Closed-walk bounds for the Γ-matrix Kitaev model on a partly bond-decorated trellis lattice, K = (3, 2, 1)

Spins 3/2, each with five anticommuting Hermitian matrices Γ that square to 1, sit on the infinite trellis lattice with an extra site on each bond of one kind. Its 2D cell has three sites (A1, A2, B), and A1(1,0) is A1 shifted by (1,0) cells. Each cell's six bonds form three symmetry classes:
class 1, K₁ = 3: A1–A1(1,0), A2–A2(1,0) (original bonds, making chains)
class 2, K₂ = 2: A1–A2, A1–A2(1,0) (original bonds, making chains)
class 3, K₃ = 1: A1–B(0,1), A2–B (making three-site paths)
A site uses a different Γ for each of its bonds in H = Σ K ΓᵢΓⱼ. Bound the ground-state energy per site, e, without assuming a flux sector.

Bounds are rounded outwards (lower ones down, upper ones up), and any percentage after “over” down. Gaps come from the printed bounds.

Kitaev's mapping turns H into free Majorana fermions with conserved bond signs uᵢⱼ = −uⱼᵢ = ±1. For the best signs, e = −⟨|ε|⟩/2, averaged over the eigenvalues ε of Mᵢⱼ = iKuᵢⱼ. Row sums show |ε| ≤ 11. The moments μₙ = ⟨εⁿ⟩ count closed walks, and odd loops cancel against their reverses. Let w₁, w₂, w₃ be the mean product of iu around these loops, from −1 (π flux) to 1:
w₁: A1–A2–A2(1,0)–A1(1,0), two squares a cell
w₂: A1–A2–A2(1,0)–A2(2,0)–A1(2,0)–A1(1,0), two hexagons a cell
w₃: A1–A1(1,0)–B(1,1)–A2(1,1)–A2(0,1)–B(0,1), one hexagon a cell
With ΣK² = 27 at A1 and 2 at B,
  μ₂ = 56/3
  μ₄ = 844 + 192w₁
  μ₆ = 134540/3 + 22464w₁ + 2592w₂ + 36w₃
  μ₈ = 7706780/3 + 1981056w₁ + 393984w₂ + 4320w₃ + (263056/3)v
where −1 ≤ v ≤ 1 averages the twelve further loops a cell that 8 steps can trace.

Cauchy–Schwarz gives e ≥ −√μ₂/2 ≥ −2.1603. An even polynomial that touches t = |ε| from above at 2 and 7 uses more:
  18620 + 6015t² − 120t⁴ + t⁶ − 20412t = (t − 2)²(t − 7)²(95 + 18t + t²) ≥ 0.
Averaging gives 20412⟨|ε|⟩ ≤ 223400/3 − 576w₁ + 2592w₂ + 36w₃, which is at most 233012/3, at w₁ = −1, w₂ = 1 and w₃ = 1. So e ≥ −58253/30618 > −1.9026.

For a trial sector, take u = 1 along each bond as listed, but −1 on A2–A2(1,0), A1–A2 and A1(0,1)–A1(1,1), repeated by (1,0) and (1,−2). Then w₁ = −1, w₂ = 1 and w₃ = 1, and this sector has μ₄ = 652 and μ₆ = 75032/3. Hölder's inequality gives e ≤ −√(μ₂³/μ₄)/2 ≤ −1.5792, and polynomials under |ε| of degree 8, 12 and 60 give −1.6612, −1.6828 and −1.7399. An uncertified band sum is −1.7458.

Any even polynomial above |ε| on [0, 11] bounds e from below once every loop is given its worst flux. A linear program picks one of each degree, and Sturm's theorem checks it. The last two columns describe the uncertified optimum, and like the gap they use the loop relations.
degree | loop types | e ≥ | with loop relations | relative gap to −1.7399 | touches at t | w₁, w₂, w₃
2 | 0 | −2.1603 | −2.1603 | 24% | 4.3 | –
4 | 1 | −2.0804 | −2.0804 | 20% | 4.0, 11.0 | −1
6 | 3 | −1.8907 | −1.8907 | 8.7% | 2.3, 6.7 | −0.71, 1, 1
8 | 9 | −1.8889 | −1.8669 | 7.3% | 2.0, 6.5, 11.0 | −0.77, 1, 1
10 | 32 | −1.8714 | −1.8197 | 4.6% | 1.4, 5.7, 7.7 | −0.91, 1, 1
12 | 140 | −1.8653 | −1.8070 | 3.9% | 1.2, 5.5, 7.3, 11.0 | −0.90, 1, 1
The 5674 loop relations at degree 12 are among the linear inequalities that follow when two loops' signs fix that of a third.

The best lower bound is the table's entry for degree 12 with loop relations, from a separate polynomial that isn't printed. So −1.8070 ≤ e ≤ −1.7399. At degree 12 with the loop relations, w₁ ≥ 0.41 would force e ≥ −1.7389, so over 29% of those squares have π flux; and w₂ ≤ −0.59 would force e ≥ −1.7397, so over 20% of those hexagons have zero flux. The 0.0671 between the bounds is too wide for this energy argument to fix the sign of w₁, w₂ or w₃.